Completing the square for a three-term power-law potential in two dimensions

(a) A particle in two dimensions has H = −∇² + V with V = r⁴/2 + 9r − 4/r (ħ²/2m = 1). E₀ is its lowest energy with angular momentum ℓ = 2. Bound E₀ from below by factorizing H, and from above by a trial state.
(b) As in (a), with V = 2r⁴ + 9r − 4/r.
(c) As in (a), with V = 4r⁴ + 9r − 4/r.

Bounds are rounded outwards (lower ones down, upper ones up). Gaps, and the percentages by which bounds miss, come from the rounded numbers as printed.

(a) Writing ψ = r²e^(2iθ)f(r) makes f a radial function in 6 dimensions, with ∇²f = f″ + 5f′/r and weight r⁵.

For real W(r), integrating ‖f′ + Wf‖² by parts gives H = A†A + U, with A = d/dr + W and U = V + div W − W², where div W = W′ + 5W/r (it is enough to treat f that vanish near r = 0). As A†A ≥ 0, E₀ ≥ inf U, and a number lies under U if the difference can be written with no negative term.

With W = a, U = r⁴/2 + 9r − a² + (5a − 4)/r, and inf U is largest near a = 2.67. For W = 3,
  div W = 15/r and W² = 9
  U = r⁴/2 + 9r − 9 + 11/r
  r(U − 23/2) = r⁵/2 + 9r² − 41r/2 + 11 = (r − 1)²(r³/2 + r² + 3r/2 + 11) ≥ 0
so E₀ ≥ 23/2 = 11.5.

Upper bound. The mean energy of any trial state is at least E₀. The state f = e^(−a²r²/2) has ⟨rⁿ⁺²⟩/⟨rⁿ⟩ = (n + 6)/(2a²) and ⟨r⟩ = 15√π/(16a), and kinetic energy 3a². So ⟨H⟩ = 3a² + 6/a⁴ + 135√π/(16a) − 3√π·a/2, which has a minimum near a = 1.66, and a = 5/3 gives E₀ ≤ 25/3 + 486/625 + 81√π/16 − 5√π/2 < 13.653.

So 11.500 ≤ E₀ ≤ 13.653, a gap of 26% of the kinetic energy (8.35). Numerically (uncertified) E₀ ≈ 13.5982. On the same scale the lower bound misses it by 25%, and the upper by 0.66%. In the numerical state, ⟨A†A⟩ makes up 20% of E₀ − 23/2 and ⟨U − 23/2⟩ the other 80%.

(b) With W = a, U = 2r⁴ + 9r − a² + (5a − 4)/r, and inf U is largest near a = 2.90. For W = 3,
  div W = 15/r and W² = 9
  U = 2r⁴ + 9r − 9 + 11/r
  r(U − 37/3) = 2r⁵ + 9r² − 64r/3 + 11 = r(r − 1)²(2r² + 4r + 6) + 17(r − 41/51)² + 2/153 ≥ 0
so E₀ ≥ 37/3 > 12.333.

With W = kr² + br + a, U = (2 − k²)r⁴ − 2bkr³ − (2ak + b²)r² + (−2ab + 7k + 9)r + 6b − a² + (5a − 4)/r, and inf U is largest near a = 1.11, b = 1.60 and k = 0.700. For W = 3r²/4 + 3r/2 + 7/6,
  div W = 21r/4 + 9 + 35/(6r) and W² = 9r⁴/16 + 9r³/4 + 4r² + 7r/2 + 49/36
  U = 23r⁴/16 − 9r³/4 − 4r² + 43r/4 + 275/36 + 11/(6r)
  r(U − 4987/324) = 23r⁵/16 − 9r⁴/4 − 4r³ + 43r²/4 − 628r/81 + 11/6 = (r − 2/3)²[(r − 6/5)²(23r/16 + 2851/1410) + (1029/940)(r − 331/315)²] + 1/486 ≥ 0
so E₀ ≥ 4987/324 > 15.391.

Upper bound. The state f = e^(−a²r²/2) has ⟨rⁿ⁺²⟩/⟨rⁿ⟩ = (n + 6)/(2a²) and ⟨r⟩ = 15√π/(16a), and kinetic energy 3a². So ⟨H⟩ = 3a² + 24/a⁴ + 135√π/(16a) − 3√π·a/2, which has a minimum near a = 1.87, and a = 15/8 gives E₀ ≤ 675/64 + 32768/16875 + 9√π/2 − 45√π/16 < 15.480.

So 15.391 ≤ E₀ ≤ 15.480, a gap of 0.85% of the kinetic energy (10.5). Numerically (uncertified) E₀ ≈ 15.4558. On the same scale the lower bounds 12.333 and 15.391 miss it by 30% and 0.62%, and the upper by 0.23%. In the numerical state, and for the last W, ⟨A†A⟩ makes up 2% of E₀ − 4987/324 and ⟨U − 4987/324⟩ the other 98%.

(c) With W = a, U = 4r⁴ + 9r − a² + (5a − 4)/r, and inf U is largest near a = 3.09. For W = 3,
  div W = 15/r and W² = 9
  U = 4r⁴ + 9r − 9 + 11/r
  r(U − 67/5) = 4r⁵ + 9r² − 112r/5 + 11 = r(r − 3/4)²(4r² + 6r + 27/4) + (63/4)(r − 5/6)² + 17r/320 + 1/16 ≥ 0
so E₀ ≥ 67/5 = 13.4.

Upper bound. The state f = e^(−a²r²/2) has ⟨rⁿ⁺²⟩/⟨rⁿ⟩ = (n + 6)/(2a²) and ⟨r⟩ = 15√π/(16a), and kinetic energy 3a². So ⟨H⟩ = 3a² + 48/a⁴ + 135√π/(16a) − 3√π·a/2, which has a minimum near a = 2.02, and a = 2 gives E₀ ≤ 12 + 3 + 135√π/32 − 3√π = 15 + 39√π/32 < 17.161.

So 13.400 ≤ E₀ ≤ 17.161, a gap of 31% of the kinetic energy (12.2). Numerically (uncertified) E₀ ≈ 17.1409. On the same scale the lower bound misses it by 31%, and the upper by 0.16%. In the numerical state, ⟨A†A⟩ makes up 27% of E₀ − 67/5 and ⟨U − 67/5⟩ the other 73%.